Spectral gap of a quantum graph with twelve vertices and 19 wires

The wires are AB, AL, BC, BH, CF, DE, DH, DK, EG, FK, GI, GJ, IK of length 1; AF, BD, CJ, EF, GH, IJ of length 3. The Hamiltonian is −d²/dx², with ψ continuous and outgoing slopes that add up to zero at each vertex, so λ₁ = 0. Bound the gap λ₂. How far does it fall when a wire is cut at its midpoint?

Bounds are rounded outwards (lower ones down, upper ones up). Percentages and ratios come from the printed bounds.

Cutting AL disconnects the graph, so rearrangement compares it only with an interval of the same length 31 (Nicaise): λ₂ ≥ π²/961 ≥ 0.0102.

From above, take ψ linear on each wire, with A = 7, B = 4, C = 2, D = 0, E = −2, F = 2, G = −4, H = 1, I = −4, J = −5, K = −1, L = 8.

wire | ℓ | ∫ψ′² | ∫ψ | ∫ψ²
AB | 1 | 9 | 11/2 | 31
AF | 3 | 25/3 | 27/2 | 67
AL | 1 | 1 | 15/2 | 169/3
BC | 1 | 4 | 3 | 28/3
BD | 3 | 16/3 | 6 | 16
BH | 1 | 9 | 5/2 | 7
CF | 1 | 0 | 2 | 4
CJ | 3 | 49/3 | −9/2 | 19
DE | 1 | 4 | −1 | 4/3
DH | 1 | 1 | 1/2 | 1/3
DK | 1 | 1 | −1/2 | 1/3
EF | 3 | 16/3 | 0 | 4
EG | 1 | 4 | −3 | 28/3
FK | 1 | 9 | 1/2 | 1
GH | 3 | 25/3 | −9/2 | 13
GI | 1 | 0 | −4 | 16
GJ | 1 | 1 | −9/2 | 61/3
IJ | 3 | 1/3 | −27/2 | 61
IK | 1 | 9 | −5/2 | 7
all | 31 | 96 | 3 | 1030/3

With its mean removed, λ₂ ≤ 96/(1030/3 − 3²/31) = 8928/31903 ≤ 0.2799.

On all such functions, ∫ψ′² − 0.27∫ψ² has the diagonal (1.883, 2.793, 1.883, 2.793, 1.883, 1.947, 2.793, 1.883, 1.883, 1.037, 2.73, 0.91) and the off-diagonals −1.045 for ℓ = 1 and −0.4683 for ℓ = 3. Of its pivots 1.88, 2.21, 1.39, 2.66, 1.47, 0.582, 1.78, −2.09, 1.61, 1.17, 3.04, 0.040, one is negative, so these functions' gap exceeds 0.27. The rest of a general ψ vanishes at the vertices, adds its energy without a cross term, and costs at least π²/9. By Cauchy–Schwarz, 1/λ₂ ≤ 1/0.27 + 9/π², so λ₂ ≥ 0.2166. Dividing the wires into equal elements, the same two arguments give:

length | nodes | lower | upper | width/upper | time
1 | 24 | 0.2473 | 0.2537 | 2.5% | 2 ms
1/2 | 55 | 0.2481 | 0.2498 | 0.68% | 3 ms
1/4 | 117 | 0.24840 | 0.24881 | 0.16% | 9 ms
1/8 | 241 | 0.248461 | 0.248560 | 0.040% | 50 ms

On a wire of length ℓ, a solution of energy k² is fixed by its end values, which allows an exact count. The number of levels below k² is Σ⌊kℓ/π⌋ plus the number of negative Gaussian pivots of the vertex matrix with diagonal Σ cot kℓ and off-diagonals −1/sin kℓ.

Here every kℓ is below π, so only the pivots count.

k | pivots, A to L | count
0.49847 | 3.75, 4.42, 2.76, 5.28, 2.92, 0.917, 3.27, −6.89, 3.15, 1.99, 5.83, 9.6×10⁻⁵ | 1
0.49848 | 3.75, 4.42, 2.76, 5.28, 2.92, 0.916, 3.26, −6.89, 3.15, 1.99, 5.83, −4.3×10⁻⁵ | 2

The count alone gives 0.2484723 ≤ λ₂ ≤ 0.2484824, and its lower bound is 24 times the first one.

A cut only removes a constraint, so it cannot raise λ₂. The same count is repeated for each wire that lies on a loop.

cut | trial ψ at its vertices | new λ₂ ≥ | new λ₂ ≤ | change of midpoint
CJ | 2, −5 | 0.16636 | 0.16637 | −33%
AF | 7, 2 | 0.18450 | 0.18451 | −26%
GH | −4, 1 | 0.20165 | 0.20166 | −19%
BD | 4, 0 | 0.22535 | 0.22536 | −9.3%
EF | −2, 2 | 0.22004 | 0.22005 | −11%
AB | 7, 4 | 0.11321 | 0.11322 | −54%
BH | 4, 1 | 0.18898 | 0.18899 | −24%
FK | 2, −1 | 0.19141 | 0.19142 | −23%
IK | −4, −1 | 0.17132 | 0.17133 | −31%
BC | 4, 2 | 0.19798 | 0.19799 | −20%
DE | 0, −2 | 0.21770 | 0.21771 | −12%
EG | −2, −4 | 0.19474 | 0.19475 | −22%
DH | 0, 1 | 0.23953 | 0.23954 | −3.6%
DK | 0, −1 | 0.23769 | 0.23770 | −4.3%
GJ | −4, −5 | 0.20178 | 0.20179 | −19%
IJ | −4, −5 | 0.24328 | 0.24329 | −2.1%
CF | 2, 2 | 0.24695 | 0.24696 | −0.61%
GI | −4, −4 | 0.24831 | 0.24832 | −0.07%

Among these, the largest fall is 54%, for AB.